Checking a proposed bound for the transverse-field Ising model on a triangle with a tail

Each site has a spin ½ with Pauli matrices X, Y, Z, and a string is a product of these. A bound on the lowest eigenvalue E₀ is claimed by adding the numbered lines. Is the proof sound, and is the claim true?
  (a) H = −Z₁Z₂ + 3Z₁Z₃ + 3Z₂Z₃ + 2Z₃Z₄ − X₁ − 5X₂ − 5X₃ − 3X₄
    (1) −X₁ − Z₁Z₂ ≥ −√2, as these anticommute
    (2) −5X₂ + 3Z₂Z₃ ≥ −√34, as these anticommute
    (3) −5X₃ + 3Z₁Z₃ ≥ −√34, as these anticommute
    (4) −3X₄ + 2Z₃Z₄ ≥ −√13, as these anticommute
    Claim: E₀ ≥ −√2 − √13 − 2√34
  (b) H = 2Z₁Z₂ + Z₁Z₃ + Z₂Z₃ + 4Z₃Z₄ − 4X₁ − 4X₂ − 4X₃ − 2X₄
    (1) 2Z₁Z₂ + Z₁Z₃ + Z₂Z₃ ≥ −2, as the strings commute, and their product keeps the three terms from all being negative
    (2) −4X₂ ≥ −4
    (3) −4X₃ + 4Z₃Z₄ ≥ −4√2, as these anticommute
    (4) −2X₄ ≥ −2
    Claim: E₀ ≥ −8 − 4√2
  (c) H = −3Z₁Z₂ − Z₁Z₃ − Z₂Z₃ − 3Z₃Z₄ − 4X₁ − 4X₂ − 4X₃ − 3X₄
    (1) −4X₁ ≥ −4
    (2) −4X₂ − 3Z₁Z₂ ≥ −5, as these anticommute
    (3) −4X₃ − Z₂Z₃ ≥ −√17, as these anticommute
    (4) −3X₄ − 3Z₃Z₄ ≥ −3√2, as these anticommute
    Claim: E₀ ≥ −9 − 3√2 − √17

Proved bounds are rounded outwards (lower ones down, upper ones up). Percentages come from the rounded numbers as printed.

(a) Line by line:
(1) (−X₁ − Z₁Z₂)² = 2, so the minimum is −√2.
(2) (−5X₂ + 3Z₂Z₃)² = 34, so the minimum is −√34.
(3) (−5X₃ + 3Z₁Z₃)² = 34, so the minimum is −√34.
(4) (−3X₄ + 2Z₃Z₄)² = 13, so the minimum is −√13.
The left sides add up to H. So the proof is sound, and E₀ ≥ −√2 − √13 − 2√34 ≥ −16.6817.

For an upper bound, start from the state with X₁ = X₂ = X₃ = X₄ = 1. With c = cos θ and s = sin θ, U = exp(iθG/2) has U†PU = cP + i·sPG if P anticommutes with G. Apply U in turn for
  G = Z₁Y₃, c₁ = 15/17, s₁ = −8/17
  G = Y₂Z₃, c₂ = 12/13, s₂ = −5/13
  G = Z₃Y₄, c₃ = 24/25, s₃ = −7/25
  G = Y₁Z₂, c₄ = 24/25, s₄ = 7/25
Only products of the fixed strings have nonzero means in the starting state, so ⟨Z₁Z₂⟩ = s₁s₂c₄ + c₁s₄ = 93/221, ⟨Z₁Z₃⟩ = s₁c₄ + c₁s₂s₄ = −3021/5525, ⟨Z₂Z₃⟩ = s₂ = −5/13, ⟨Z₃Z₄⟩ = s₃ = −7/25, ⟨X₁⟩ = c₁c₄ − s₁s₂s₄ = 176/221, ⟨X₂⟩ = c₂c₄ = 288/325, ⟨X₃⟩ = c₁c₂c₃ = 864/1105, ⟨X₄⟩ = c₃ = 24/25. This gives ⟨H⟩ = −93/221 + 3·(−3021/5525) + 3·(−5/13) + 2·(−7/25) − 176/221 − 5·(288/325) − 5·(864/1105) − 3·(24/25) ≤ −15.7916.

Hence −16.6817 ≤ E₀ ≤ −15.7916, a gap of 5.6% of the trial energy's depth below the spectrum's mean (at 0). Numerically (uncertified) E₀ ≈ −15.8581, so the lower bound has 93% of the slack.

(b) Line by line:
(1) (Z₁Z₂)(Z₁Z₃) = Z₂Z₃, so when the first two terms are negative the third is positive. The cheapest term to give up leaves −2.
(2) (−4X₂)² = 16, so the minimum is −4.
(3) (−4X₃ + 4Z₃Z₄)² = 32, so the minimum is −4√2.
(4) (−2X₄)² = 4, so the minimum is −2.
The left sides add up to H − (−4X₁), not to H. With the missing term bounded by its size, the argument proves only E₀ ≥ −2 − 4 − 4√2 − 2 − 4 = −12 − 4√2 ≥ −17.6569, against the claimed −8 − 4√2 ≈ −13.6569.

For an upper bound, take these blocks side by side (unnormalized, with Z = 1 on ↑):
  3|↑↑⟩ + 4|↑↓⟩ + 4|↓↑⟩ + 3|↓↓⟩ on sites 1 and 2, with ⟨X₁⟩ = ⟨X₂⟩ = 24/25, ⟨Z₁⟩ = ⟨Z₂⟩ = 0, ⟨Z₁Z₂⟩ = −7/25
  |↑↑⟩ + 2|↑↓⟩ + 2|↓↑⟩ + |↓↓⟩ on sites 3 and 4, with ⟨X₃⟩ = ⟨X₄⟩ = 4/5, ⟨Z₃⟩ = 0, ⟨Z₃Z₄⟩ = −3/5
A term's mean is the product of its parts' means in the blocks. This gives ⟨H⟩ = 2·(−7/25) + 4·(−3/5) − 4·(24/25) − 4·(24/25) − 4·(4/5) − 2·(4/5) = −15.44. That is below the claimed bound, so the claim is false.

Hence −17.6569 ≤ E₀ ≤ −15.44, a gap of 14% of the trial energy's depth below the spectrum's mean (at 0). Numerically E₀ ≈ −15.5535, so the lower bound has 95% of the slack.

(c) Line by line:
(1) (−4X₁)² = 16, so the minimum is −4.
(2) (−4X₂ − 3Z₁Z₂)² = 25, so the minimum is −5.
(3) (−4X₃ − Z₂Z₃)² = 17, so the minimum is −√17.
(4) (−3X₄ − 3Z₃Z₄)² = 18, so the minimum is −3√2.
The left sides add up to H − (−Z₁Z₃), not to H. With the missing term bounded by its size, the argument proves only E₀ ≥ −4 − 5 − √17 − 3√2 − 1 = −10 − 3√2 − √17 ≥ −18.3658, against the claimed −9 − 3√2 − √17 ≈ −17.3657.

For an upper bound, take these blocks side by side:
  3|↑↑⟩ + 2|↑↓⟩ + 2|↓↑⟩ + 3|↓↓⟩ on sites 1 and 2, with ⟨X₁⟩ = ⟨X₂⟩ = 12/13, ⟨Z₁⟩ = ⟨Z₂⟩ = 0, ⟨Z₁Z₂⟩ = 5/13
  3|↑↑⟩ + 2|↑↓⟩ + 2|↓↑⟩ + 3|↓↓⟩ on sites 3 and 4, with ⟨X₃⟩ = ⟨X₄⟩ = 12/13, ⟨Z₃⟩ = 0, ⟨Z₃Z₄⟩ = 5/13
This gives ⟨H⟩ = −3·(5/13) − 3·(5/13) − 4·(12/13) − 4·(12/13) − 4·(12/13) − 3·(12/13) = −210/13 ≤ −16.1538. That does not contradict the claim.

On any set of mutually anticommuting strings P, Σ⟨P⟩² ≤ 1, because the operator Σ⟨P⟩P has the mean Σ⟨P⟩² and squares to that same number. These inequalities can be added with weights. The weighted sets
  7 × {Z₁Z₂, X₁}
  4 × {Z₁Z₂, X₂}
  1 × {Z₁Z₃, X₁}
  3 × {Z₁Z₃, X₃}
  4 × {Z₂Z₃, X₂}
  5 × {Z₃Z₄, X₃}
  6 × {Z₃Z₄, X₄}
add up to 11⟨Z₁Z₂⟩² + 4⟨Z₁Z₃⟩² + 4⟨Z₂Z₃⟩² + 11⟨Z₃Z₄⟩² + 8⟨X₁⟩² + 8⟨X₂⟩² + 8⟨X₃⟩² + 6⟨X₄⟩² ≤ 30. By Cauchy–Schwarz, with each squared coupling divided by its coefficient in that sum,
  ⟨H⟩² ≤ 30·(9/11 + 1/4 + 1/4 + 9/11 + 16/8 + 16/8 + 16/8 + 9/6) = 3180/11,
so E₀ ≥ −17.0027. The claim is true, though its proof was not sound.

Hence −17.0027 ≤ E₀ ≤ −16.1538, a gap of 5.3% of the trial energy's depth below the spectrum's mean (at 0). Numerically E₀ ≈ −16.3794, so the lower bound has 73% of the slack.